Intermediate Hamiltonians for a charge with two screening lengths in two dimensions

In the continuum in two dimensions, H = −½∇² + V(r) in atomic units, with V(r) = −(30e^(−r) + 2e^(−4r))/r. Bound the lowest level E with |m| = 1 and with |m| = 2, by splitting off a solvable Coulomb Hamiltonian H₀ and projecting the rest on N functions. Errors, in brackets, are relative to the binding energy.

Bounds are rounded outwards (lower ones down, upper ones up), and the Sturmians' κ and Z in the safe direction. Errors come from the printed numbers.

Write H = H₀ + W with W > 0. By Cauchy–Schwarz, W ≥ Σ|i⟩(B⁻¹)ᵢⱼ⟨j| for any N functions, where Bᵢⱼ = ⟨i|1/W|j⟩. Bazley takes H₀'s lowest eigenstates, so the levels are bounded below by those of an N×N matrix, but capped at the first level of H₀ that is left out. Ritz's upper bound uses ⟨i|W|j⟩ in place of B⁻¹. Integrals and eigenvalues are enclosed in interval arithmetic, and errors are measured from the middle of a validated node count's interval. The tables give that matrix's lowest eigenvalue, the cap, and the resulting bounds.

For |m| = 1, −192.211349 < E < −192.211348, and the next level is between −50.8864 and −50.8863. The base potential −32/r leaves W = 2(16 − 15e^(−r) − e^(−4r))/r. H₀'s levels begin −2048/9, −81.92 and −2048/49, and its first two reduced radial functions are r^(3/2) e^(−64r/3) and (1 − 128r/15)r^(3/2) e^(−64r/5). In the first, ⟨1/W⟩ ≈ 0.028321053, whose inverse 35.30942 replaces ⟨W⟩ ≈ 35.3521. For N = 2, with normalized functions, B ≈ [[0.0283211, −0.000735570], [−0.000735570, 0.0323054]] and B⁻¹ ≈ [[35.3303, 0.804444], [0.804444, 30.9729]].
N | matrix's lowest | cap | lower | Ritz | lower, next level
1 | −192.2461 | −81.92 | −192.247 (0.019%) | −192.2034 (0.0041%) | −82.0 (61%)
2 | −192.2298 | −2048/49 | −192.230 (0.0097%) | −192.2086 (0.0014%) | −50.943 (0.11%)
3 | −192.2264 | −2048/81 | −192.227 (0.0081%) | −192.2094 (0.0010%) | −50.921 (0.068%)
4 | −192.2251 | −2048/121 | −192.226 (0.0076%) | −192.2097 (0.00086%) | −50.914 (0.054%)
6 | −192.2241 | −2048/225 | −192.225 (0.0071%) | −192.2098 (0.00081%) | −50.909 (0.045%)

Bound Coulomb states are not complete, but the Sturmians Sₙ, which are r^(3/2) e^(−κr) times Laguerre polynomials orthonormal in the weight 1/r, are. With a base −Z/r, they make H₀ + ½κ² diagonal, with entries κ(n + 1.5) − Z for n = 0, 1, …. Projecting W on Sₙ/r then proves E ≥ −½κ² if that diagonal plus B⁻¹ is positive, and no omitted entry is negative. Any Z ≥ 32 keeps W positive, and Z is taken about as large as the omitted entries allow. The Ritz column uses its own κ, at which −½κ² is its result. For N = 1, κ = 19.60755 and Z = 49 give the entries −19.588675 and 0.018875, and B⁻¹ ≈ 19.588676 lifts the first to 1.0×10⁻⁶. For N = 2, κ = 19.606719 and Z = 68 give the entries −38.5899215, −18.9832025 and 0.6235165. Then B ≈ [[0.0258822765, 0.000930247789], [0.000930247789, 0.0249640929]], and the sum [[0.0983716, −1.44166], [−1.44166, 21.1281]] has determinant 0.000021.
N | κ | Z | lower | Sturmian Ritz | time
1 | 19.60755 | 49 | −192.229 (0.0092%) | −190.7 (0.79%) | 60 ms
2 | 19.606719 | 68 | −192.21172 (0.00019%) | −192.194 (0.0090%) | 0.1 s
From below, two Sturmians beat the best result with six bound states.

For |m| = 2, −49.9396657 < E < −49.9396656, and the next level is between −15.0025 and −15.0023. With the base −32/r, H₀'s levels begin −81.92, −2048/49 and −2048/81, and its first two reduced radial functions are r^(5/2) e^(−64r/5) and (1 − 128r/35)r^(5/2) e^(−64r/7). In the first, ⟨1/W⟩ ≈ 0.0313114, whose inverse 31.9372 replaces ⟨W⟩ ≈ 32.0665. For N = 2, with normalized functions, B ≈ [[0.0313114, −0.00167988], [−0.00167988, 0.0372954]] and B⁻¹ ≈ [[32.0146, 1.44202], [1.44202, 26.8779]].
N | matrix's lowest | cap | lower | Ritz | lower, next level
1 | −49.9828 | −2048/49 | −49.983 (0.087%) | −49.853 (0.17%) | −41.8 (179%)
2 | −49.9647 | −2048/81 | −49.965 (0.051%) | −49.922 (0.035%) | −25.3 (69%)
3 | −49.9587 | −2048/121 | −49.959 (0.039%) | −49.9299 (0.020%) | −17.0 (13%)
4 | −49.9561 | −2048/169 | −49.957 (0.035%) | −49.9323 (0.015%) | −15.018 (0.10%)
6 | −49.95401 | −2048/289 | −49.955 (0.031%) | −49.9340 (0.011%) | −15.017 (0.097%)

With Sturmians, the entries are κ(n + 2.5) − Z. For N = 1, κ = 10.03 and Z = 35 give the entries −9.925 and 0.105, and B⁻¹ ≈ 9.92622 lifts the first to 0.0012. For N = 2, κ = 9.9966 and Z = 44 give the entries −19.0085, −9.0119 and 0.9847. Then B ≈ [[0.051813359, 0.0070435680], [0.0070435680, 0.048530535]], and the sum [[0.6799973, −2.857526], [−2.857526, 12.00842]] has determinant 0.00024.
N | κ | Z | lower | Sturmian Ritz | time
1 | 10.03 | 35 | −50.31 (0.74%) | −46.2 (7.5%) | 70 ms
2 | 9.9966 | 44 | −49.967 (0.055%) | −49.64 (0.60%) | 0.2 s
3 | 9.99409 | 54 | −49.9410 (0.0027%) | −49.917 (0.045%) | 0.3 s
4 | 9.9939714 | 64 | −49.939733 (0.00013%) | −49.9380 (0.0033%) | 0.4 s
From below, three Sturmians beat the best result with six bound states.